Energy bounds for the spin-½ Heisenberg chain with bonds from the substitution A → AB, B → AABA

An infinite chain has spins Sₙ of length ½ (ħ = 1). A bond of type A adds 0.75 Sₙ·Sₙ₊₁ to H, and one of type B adds Sₙ·Sₙ₊₁. The letters are those of the infinite word that A → AB, B → AABA generates. Bound the ground-state energy per site, e.

Bounds are rounded outwards (lower ones down, upper ones up). Gaps come from the printed bounds.

The word begins ABAABAABABAABAABABAABAAB. The letter counts transform by [[1, 3], [1, 1]], with leading eigenvalue 1 + √3, so A and B have frequencies (3 − √3)/2 and (−1 + √3)/2. Counting longer words in the substituted ones gives theirs likewise. Share each term equally among the windows of three spins that hold it. H is the sum of the windows' operators, so e is at least the mean of their lowest levels.

bonds | frequency | operator | lowest level
AA | 2 − √3 | 0.375 S₁·S₂ + 0.375 S₂·S₃ | −0.375
AB | (−1 + √3)/2 | 0.375 S₁·S₂ + 0.5 S₂·S₃ | −(7 + 2√13)/32 ≈ −0.4441
BA | (−1 + √3)/2 | 0.5 S₁·S₂ + 0.375 S₂·S₃ | −(7 + 2√13)/32 ≈ −0.4441

So e ≥ −0.4256.

On four spins equal shares give −0.4556. Shares may depend on the word, if they still add up along the chain. These optimized and rounded ones do better:

bonds | frequency | operator | lowest level
AAB | 2 − √3 | 0.1 S₁·S₂ + 0.65 S₂·S₃ + 0.5 S₃·S₄ | −(25 + 2√157)/80 ≈ −0.6257
ABA | (−1 + √3)/2 | 0 | 0
BAA | 2 − √3 | 0.5 S₁·S₂ + 0.65 S₂·S₃ + 0.1 S₃·S₄ | −(25 + 2√157)/80 ≈ −0.6257
BAB | (−5 + 3√3)/2 | 0.5 S₁·S₂ + 0.75 S₂·S₃ + 0.5 S₃·S₄ | −(7 + 2√13)/16 ≈ −0.8882

So e ≥ −0.4225.

On five spins equal shares give −0.4103. These optimized and rounded ones do better:

bonds | frequency | operator | lowest level
AABA | 2 − √3 | 0.1 S₁·S₂ + 0.25 S₂·S₃ + 0.35 S₃·S₄ + 0.15 S₄·S₅ | −0.3998
ABAA | 2 − √3 | 0.15 S₁·S₂ + 0.35 S₂·S₃ + 0.25 S₃·S₄ + 0.1 S₄·S₅ | −0.3998
ABAB | (−5 + 3√3)/2 | 0.15 S₁·S₂ + 0.35 S₂·S₃ + 0.25 S₃·S₄ + 0.15 S₄·S₅ | −0.4269
BAAB | 2 − √3 | 0.15 S₁·S₂ + 0.25 S₂·S₃ + 0.25 S₃·S₄ + 0.15 S₄·S₅ | −0.3743
BABA | (−5 + 3√3)/2 | 0.15 S₁·S₂ + 0.2 S₂·S₃ + 0.35 S₃·S₄ + 0.15 S₄·S₅ | −0.4123

So e ≥ −0.3969.

From above, cut the chain into blocks in symmetrized ground states, so that cut bonds average to zero. For example, open blocks have ground energies −0.563 for A, −0.750 for B, −1.385 for AAB, −1.286 for ABA and −1.563 for BAB. Optimized cuts give e ≤ −0.324 for blocks of up to 2 spins, −0.352 for 4, −0.360 for 6, −0.365 for 8, −0.367 for 10, −0.369 for 12 and −0.370 for 14. With up to six, the main blocks are BAABA (51% of the spins), ABAAB (29%) and BAB (20%). After 7 substitutions A and B become blocks of 896 and 1552 spins that tile the chain with the frequencies of A and B. On them, matrix-product states of bond dimension 16 have energies of at most −338.29 and −586.37, so the mean energy over the mean length gives e ≤ −0.3776.

In the optimized lower bounds below, each window may pass to the next any operator on their common spins, which can beat the shares printed above. A gap is the distance to −0.3776, as a fraction of |e| ≈ 0.3776.

spins | words | equal shares | gap | optimized | gap | time
3 | 3 | −0.4256 | 13% | −0.4256 | 13% | 0.05 s
4 | 4 | −0.4556 | 21% | −0.4221 | 12% | 0.1 s
5 | 5 | −0.4103 | 8.7% | −0.3965 | 5.0% | 0.2 s
6 | 6 | −0.4225 | 12% | −0.396 | 4.9% | 0.3 s
7 | 7 | −0.403 | 6.7% | −0.3871 | 2.5% | 0.5 s
8 | 8 | −0.409 | 8.3% | −0.3870 | 2.5% | 2 s

Hence −0.3870 ≤ e ≤ −0.3776. The lower bound comes from the optimized windows of eight spins in this table, by a separate certificate that is not printed.